A one-dimensional cluster A₂BC with contact forces

The real line holds two bosons A of mass 1, one particle B of mass 5 and one particle C of mass 4. H = Σpᵢ²/2mᵢ + Σgᵢⱼδ(xᵢ − xⱼ) over six pairs (ħ = 1), where g(AA) = 0, g(AB) = −2, g(AC) = −1 and g(BC) = −3. Is A₂BC stable, and where is the bottom E of its spectrum?

Decimal bounds, including those on the margin of stability, are rounded outwards (lower ones down, upper ones up). Percentages come from the printed bounds.

A pair of reduced mass μ has the cusp exp(−κ|x|), with κ = −μg: κ(AA) = 0 × 1/2 = 0, κ(AB) = 2 × 5/6 = 5/3, κ(AC) = 1 × 4/5 = 4/5 and κ(BC) = 3 × 20/9 = 20/3. So AB is bound at −½ × 5/3 × 2 = −5/3, AC is bound at −½ × 4/5 × 1 = −2/5 and BC is bound at −½ × 20/3 × 3 = −10.

Hall–Post: the internal kinetic energy is the sum of the pairs' relative ones with weights (mᵢ + mⱼ)/11, and each weight divides that pair's energy. That gives E ≥ −2 × (5/3)/(6/11) − 2 × (2/5)/(5/11) − 10/(9/11) = −1507/75 ≥ −20.0934.

Barta: E is at least the least Hψ/ψ of any positive ψ. The product ψ of the six cusps cancels every δ, and decays in each gap at the rate a = Σκ of the pairs spanning it. With vᵢ = −∂ᵢ ln ψ/mᵢ, the six orderings up to reflection have
ordering | a | v | Hψ/ψ = −Σ½mv² | probability, rounded to sum to 1
AABC | 37/15, 74/15, 124/15 | −37/15, −37/15, −2/3, 31/15 | −1369/450 − 1369/450 − 10/9 − 1922/225 = −3541/225 | 0.2102
AACB | 37/15, 74/15, 10 | −37/15, −37/15, −19/15, 2 | −1369/450 − 1369/450 − 722/225 − 10 = −1447/75 | 0.1738
ABAC | 37/15, 137/15, 124/15 | −37/15, −4/3, 13/15, 31/15 | −1369/450 − 40/9 − 169/450 − 1922/225 = −3691/225 | 0.1135
ABCA | 37/15, 137/15, 37/15 | −37/15, −4/3, 5/3, 37/15 | −1369/450 − 40/9 − 50/9 − 1369/450 = −3619/225 | 0.3806
ACAB | 37/15, 137/15, 10 | −37/15, −5/3, −13/15, 2 | −1369/450 − 50/9 − 169/450 − 10 = −1423/75 | 0.0939
BAAC | 10, 137/15, 124/15 | −2, 13/15, 13/15, 31/15 | −10 − 169/450 − 169/450 − 1922/225 = −1447/75 | 0.0280
The least value, in AACB and BAAC, proves E ≥ −1447/75 ≥ −19.2934. The probabilities go as 1/Πa, and averaging with their unrounded values gives E ≤ −16.9666.

The v need not be a gradient. Squaring ∂ᵢ + mᵢvᵢ proves E ≥ −max Σ½mv² whenever the separation speeds of two neighbours, before and after their exchange, add up to at least −2g: 0 for AA, 4 for AB, 2 for AC and 6 for BC. The optimum rounds to this, with v reversed and negated in mirror images.
ordering | v | Σ½mv²
AABC | −2.47, −2.47, −0.76, 2.18 | 17.0497
AACB | −2.32, −2.32, −1.19, 1.87 | 16.95685
ABAC | −2.67, −1.32, 0.97, 2.08 | 17.0437
ABCA | −2.72, −1.32, 1.68, 2.57 | 17.00245
ACAB | −2.4, −1.58, −0.71, 1.89 | 17.0551
BAAC | −1.87, 0.78, 0.78, 1.96 | 17.03385
In ABCA, for instance, AB has 1.4 + 2.6 = 4 with BACA, BC has 3 + 3 = 6 with ACBA and CA has 0.89 + 1.11 = 2 with ABAC. Hence E ≥ −17.0551.

For an upper bound, let the rate in a gap depend freely on the two groups that it separates: a = 2.6 for A–ABC, 9.7 for B–A₂C, 8.4 for C–A₂B, 4.9 for A₂–BC and 9.2 for AB–AC.
ordering | probability, rounded to sum to 1 | v | Σ½mv² | contacts Σga
AABC | 0.2117 | −2.6, −2.3, −0.7, 2.1 | 16.07 | −9.8 − 25.2 = −35
AACB | 0.1833 | −2.6, −2.3, −1.2, 1.94 | 18.31 | −4.9 − 29.1 = −34
ABAC | 0.1128 | −2.6, −1.32, 0.8, 2.1 | 16.88 | −5.2 − 18.4 − 8.4 = −32
ABCA | 0.3643 | −2.6, −1.32, 1.65, 2.6 | 16.56 | −5.2 − 27.6 − 2.6 = −35.4
ACAB | 0.0977 | −2.6, −1.65, −0.5, 1.94 | 18.36 | −2.6 − 9.2 − 19.4 = −31.2
BAAC | 0.0302 | −1.94, 0.5, 0.8, 2.1 | 18.67 | −19.4 − 8.4 = −27.8
The unrounded entries give E ≤ −16.9820, and sums of 3, 8 and 24 such functions, with identical particles told apart and then symmetrized, give −16.9891, −16.9952 and −16.9969 (0.54 s).

Against E ≤ −16.9969, relative gaps are 18% for Hall–Post, 14% for Barta and 0.10% for the unrounded v, whose bound is −17.0144 (9 ms). Uncertified, the optimum's multipliers (and the trial state) give probability 0.356 (0.365) to ABCA, 0.207 (0.209) to AABC and 0.193 (0.186) to AACB, the trial state's three likeliest orderings, while ⟨δ⟩ is 1.23 (1.25) for AA, 2.28 (2.27) for AB, 2.06 (2.07) for AC and 6.93 (6.92) for BC.

The same bound on the fragments gives thresholds of at least −13.4930 for A + ABC, −10 for A₂ + BC, at least −3.3569 for C + A₂B, −31/15 for AB + AC and at least −0.8082 for B + A₂C. So A₂BC is stable, by at least 3.5039, or about 21% of |E|.